Quantum bond vibrations in a C₂₈H₁₆⁻ skeleton with seven six-membered rings

In a Su–Schrieffer–Heeger model without Coulomb terms, 29 π electrons in all, each of spin ½, move on 28 carbon atoms, bonded along 1–2–3–4–5–6–7–8–9–10–11–12–13–14–1, 3–12, 5–20–19–18–7, 6–11, 8–15–16–17–18, 16–24–23–22–21–17, 22–28–27–26–25–23. The one-electron matrix h has −t on each of the 34 bonds, and each t is the coordinate of its own untruncated oscillator, with the potential (t − 1)²/κ and the quantum ω. In units of an unstrained bond's hopping, κ = 1 and ω = 0.1. Enclose the ground energy E, counted from the free oscillators' zero-point energy.

Bounds are rounded outwards (lower ones down, upper ones up), and both terms of a bond's energy are rounded so as to lower it. The tables' gaps come from the printed numbers.

At t = 1, det(x + h) = (x − 1)²(x + 1)²(x²⁴ − 32x²² + 444x²⁰ − 3518x¹⁸ + 17644x¹⁶ − 58655x¹⁴ + 131477x¹² − 198013x¹⁰ + 195639x⁸ − 120520x⁶ + 42031x⁴ − 6807x² + 289). The occupied Hückel levels are −2.612, −2.382, −2.146, −1.847, −1.809, −1.476, −1.433, −1.254, −1.134, −1.000, −1.000, −0.832, −0.607, −0.251, 0.251, the last singly, which give −39.315. A Lewis structure that doubles 1–14, 2–3, 4–5, 6–11, 7–18, 8–15, 9–10, 12–13, 16–24, 17–21, 19–20, 22–28, 23–25, at t = 2, gives E ≤ −13·3 = −39.

At any geometry the electrons' energy is at least −tr|X| + μ, with X = h − μ, and tr|X| ≤ tr(A + XA⁻¹X)/2 for every matrix A > 0. That is quadratic in the t's, so H lies above a set of softened harmonic oscillators. For μ = 0 and a diagonal A, each atom adds −A/2. A bond gains −ct², with c the mean of 1/A on its two atoms, and its ground energy is −c/(1 − κc) + (ω/2)(√(1 − κc) − 1).
A = 2.6, as in McClelland's bound, gives E ≥ −28·1.3 − 34(0.625 + 0.0108) = −58.0172. Better, take A = 2.4 on the 16 atoms with two bonds and 2.8 on the twelve atoms with three bonds:
eight bonds of type 2–2: c = 5/12, 1 − κc = 7/12, energy −0.7143 − 0.0119
16 bonds of type 2–3: c = 65/168, 1 − κc = 103/168, energy −0.6311 − 0.0109
ten bonds of type 3–3: c = 5/14, 1 − κc = 9/14, energy −0.5556 − 0.01
So E ≥ −(16·2.4 + 12·2.8)/2 − 8·0.7262 − 16·0.642 − 10·0.5656 = −57.7376.

From above, relaxing the bonds to t = 1 + κp, with p the bond order, moves the levels to −4.04, −3.72, −3.38, −2.94, −2.88, −2.36, −2.28, −2.02, −1.75, −1.67, −1.60, −1.32, −1.07, −0.46, 0.46, at an elastic cost of 11.626. From the unrounded levels, that determinant gives E ≤ −50.904, and mixing in states with one phonon and one electron–hole pair gives E ≤ −51.048 (90 ms). The tables give upper minus lower bound relative to the upper bound's gain over Hückel, here 11.733. The choice A = |X|, with μ at the Fermi level, makes the inequality exact at one geometry, but here μ lies on the half-filled level, so |X| is singular. The first two rows are worked above, and the last bound is a separate certificate with a full matrix A.
A | E ≥ | gap
a number | −58.0172 | 59%
by number of bonds | −57.7376 | 57%
optimized (0.1 s) | −51.743 | 5.9%

The optimized A leaves frequencies of 0.31 to 0.79 times ω. Against the determinant it loses 0.839, 23% of that in the potential's minimum and 77% in zero-point energy, while the phonon admixture gains 0.144. Uncertified:
bonds | relaxed t | mean t in the lower bound
1–2 | 1.74 | 1.73
1–14 | 1.58 | 1.58
2–3 | 1.53 | 1.53
3–4, 26–27 | 1.55 | 1.55
3–12, 10–11 | 1.54 | 1.52
4–5 | 1.63 | 1.62
5–6, 7–8 | 1.49 | 1.48
5–20 | 1.49 | 1.49
6–7 | 1.54 | 1.53
6–11, 7–18, 15–16 | 1.56 | 1.55
8–9 | 1.51 | 1.49
8–15 | 1.61 | 1.61
9–10, 19–20 | 1.75 | 1.75
11–12, 16–17 | 1.46 | 1.46
12–13 | 1.58 | 1.57
13–14 | 1.72 | 1.71
16–24, 23–24 | 1.60 | 1.59
17–18 | 1.43 | 1.44
17–21 | 1.68 | 1.66
18–19 | 1.55 | 1.53
21–22 | 1.56 | 1.56
22–23 | 1.51 | 1.50
22–28 | 1.53 | 1.52
23–25 | 1.51 | 1.51
25–26 | 1.76 | 1.75
27–28 | 1.75 | 1.74

one change | range of relaxed t | E ≥, optimized A | E ≤ | gap
ω = 0.03 | as above | −51.264 | −50.950 | 2.7%
ω = 0.3 | as above | −52.931 | −51.287 | 14%
ω = 0.5 | as above | −54.009 | −51.483 | 21%
ω = 1 | as above | −56.482 | −51.871 | 37%
κ = 0.1 | 1.05 to 1.07 | −40.617 | −40.492 | 11%
κ = 0.2 | 1.09 to 1.15 | −41.872 | −41.668 | 8.7%
κ = 0.3 | 1.14 to 1.22 | −43.117 | −42.843 | 7.8%
κ = 1.2 | 1.51 to 1.92 | −54.200 | −53.392 | 5.7%
κ = 1.5 | 1.63 to 2.18 | −57.892 | −56.910 | 5.6%